Moment hierarchy for a compass-type model on the J₁–J₂ simple cubic lattice, K = (−1, −1, −0.3)

Spins 1/2 with Pauli matrices σ = (X, Y, Z) sit on the infinite J₁–J₂ simple cubic lattice. Its 3D cell has one site (A), and A(1,0,0) is A shifted by (1,0,0) cells. Each cell's nine bonds form three symmetry classes:
class 1, K₁ = −1: x-bonds A–A(1,0,0), A–A(0,1,0), A–A(0,0,1) (first neighbours, making a connected net)
class 2, K₂ = −1: y-bonds A–A(1,1,0), A–A(1,0,1), A–A(0,1,−1) (second neighbours, making sheets)
class 3, K₃ = −0.3: x-bonds A–A(1,−1,0), A–A(1,0,−1), A–A(0,1,1) (second neighbours, making separate nets)
H = Σ K σᵞᵢσᵞⱼ counts each bond once. Here γ is the bond's own axis. Bound the ground-state energy per site, e.

Bounds and proved ranges are rounded outwards (lower ends down, upper ends up), and a tiny safety margin can shift even round values. Gaps and percentages come from the printed numbers.

Let k₁, k₂, k₃ be the means of ⟨σᵞσᵞ⟩ over each class. Then e = −3k₁ − 3k₂ − 0.9 k₃. Squares give a first bound. Products are symmetrized, so that anticommuting strings cancel, and a string outside H is bounded by ±1.
Call A site 0 and A(1,0,0), A(−1,0,0), A(0,1,0), A(0,−1,0), A(0,0,1), A(0,0,−1), A(1,1,0), A(−1,−1,0), A(1,0,1), A(−1,0,−1), A(0,1,−1), A(0,−1,1), A(1,−1,0), A(−1,1,0), A(1,0,−1), A(−1,0,1), A(0,1,1), A(0,−1,−1) sites 1 to 18, with T₁ = X₀X₁+X₀X₂+X₀X₃+X₀X₄+X₀X₅+X₀X₆, T₂ = Y₀Y₇+Y₀Y₈+Y₀Y₉+Y₀Y₁₀+Y₀Y₁₁+Y₀Y₁₂ and T₃ = X₀X₁₃+X₀X₁₄+X₀X₁₅+X₀X₁₆+X₀X₁₇+X₀X₁₈. For V = −9.52 + 0.97 T₁ + T₂ + 0.37 T₃,
  0 ≤ V² = 90.6304 − 18.4688 T₁ − 19.04 T₂ − 7.0448 T₃ + 0.9409 T₁² + 1.94 T₁T₂ + 0.7178 T₁T₃ + T₂² + 0.74 T₂T₃ + 0.1369 T₃².
On average T₁ = 6k₁, T₂ = 6k₂, T₃ = 6k₃, T₁² ≤ 24 + 12k₃, T₁T₂ = 0, T₁T₃ ≤ 24 + 12k₁, T₂² ≤ 24 + 12k₂, T₂T₃ = 0 and T₃² ≤ 36, so −102.1992 k₁ − 102.24 k₂ − 30.978 k₃ ≥ −159.3676.
Multiplying by 0.02934 gives e ≥ −4.67585 + R, with the remainder R = −0.00148 k₁ − 0.00028 k₂ + 0.0089 k₃ (rounded away from zero). Since k₁ ≤ 1, k₂ ≤ 1 and k₃ ≥ −1, R ≥ −0.01066. So e ≥ −4.6866.

Any state bounds e from above. These repeat a unit along the given cell vectors, perhaps with commuting or disjoint gates on top, so that interval arithmetic can evaluate them on the infinite lattice.
optimized unit | repeated by | e ≤
one unentangled spin | (1,0,0) (0,1,0) (0,0,1) | −3.9 + 10⁻⁶
one spin with 9 commuting gates exp(−iθSᶻSᶻ), one a bond, in local axes | (1,0,0) (0,1,0) (0,0,1) | −4.0092
one 16-site cluster | (2,1,−1) (1,−2,1) (0,2,2) | −3.9486
one 16-site cluster joined by four 4-site gates | (2,1,−1) (1,−2,1) (0,2,2) | −3.9781

The matrix ⟨P†Q⟩ over any list of operators is positive semidefinite in every state. A ground state averaged over symmetries keeps its energy, so entries can be equated under translations and 12 point operations, and many vanish or coincide by spin symmetries and time reversal. Optimizing over the remaining entries, or moments, is a semidefinite program, whose dual certificate is verified in interval arithmetic. The list is centred on A, with 1 included, and reach is the sum of an operator's sites' distances from the centre, in bonds. For example, with A, A(1,0,0), A(1,1,0), A(1,−1,0) as sites 0 to 3, the matrix's real part includes
P \ Q | X₀ | X₁ | X₃ | iZ₀Y₂
X₀ | 1 | k₁ | k₃ | k₂
X₁ | k₁ | 1 | k₁ | 0
X₃ | k₃ | k₁ | 1 | 0
iZ₀Y₂ | k₂ | 0 | 0 | 1

rung | operators added (how many) | moments | e ≥ | relative gap to −4.0092 | uncertified k₁, k₂, k₃ | seconds
1 | X, Y, Z to reach 1 (57); H's own bond strings to reach 1 (18) | 19 | −4.4973 | 12% | 0.80, 0.46, 0.80 | <0.1
2 | X, Y, Z to reach 2 (279); H's own bond strings to reach 2 (78) | 224 | −4.4689 | 11% | 0.80, 0.45, 0.80 | 0.1
3 | other Pauli strings on bonds to reach 2 (624) | 689 | −4.0406 | 0.78% | 0.94, 0.12, 0.94 | 0.5
4 | other Pauli strings on bonds to reach 4 (4512) | 3615 | −4.0304 | 0.53% | 0.95, 0.11, 0.95 | 30

Starting from rung 3's −4.0406, each group of operators is either dropped or extended by one shell, and the extensions' gains were used to choose rung 4:
operators | e ≥ if dropped | next reach (how many) | moments | e ≥ if extended
X, Y, Z | −4.0970 | not run | – | –
H's own bond strings | −4.0406 | 3 (264) | 1405 | −4.0406
other Pauli strings on bonds | −4.4689 | 3 (2112) | 1968 | −4.0308
Dropping other Pauli strings on bonds costs most, 0.4283 or 1364% of that rung's gap. Of the extensions that were run, that of other Pauli strings on bonds gains most, 0.0098 or 31% of that rung's gap.

Rung 4 raises the −4.6866 worked out above to −4.0304, with a separate certificate that isn't printed. So −4.0304 ≤ e ≤ −4.0092, which is 0.1092 to 0.1304 below the unentangled state's −3.9. Minimizing and maximizing a mean under rung 3 and e ≤ −4.0092 bounds it too.
symmetry-averaged mean | rung 4, uncertified | best trial state | proved range
k₁ | 0.952 | 0.969 | 0.864 to 0.986
k₂ | 0.107 | 0.077 | 0.055 to 0.215
k₃ | 0.949 | 0.969 | 0.856 to 0.985

At other values of K₂, rung 3 and a state with commuting gates, its repeating unit and angles chosen afresh for each row, give these bounds, beside the rung's uncertified means:
K₂ | e ≥ | e ≤ | relative gap | k₁ | k₂ | k₃
−1.75 | −5.3611 | −5.3356 | 0.48% | 0.08 | 0.97 | 0.04
−1.5 | −4.6480 | −4.6019 | 1.0% | 0.14 | 0.92 | 0.10
−1.25 | −4.1749 | −4.0759 | 2.4% | 0.81 | 0.28 | 0.80
−0.75 | −3.9702 | −3.9595 | 0.27% | 0.98 | 0.07 | 0.98
−0.5 | −3.9289 | −3.9256 | 0.084% | 0.99 | 0.04 | 0.99
0 | −3.9001 | −3.8999 | 0.0051% | 1.00 | 0.00 | 1.00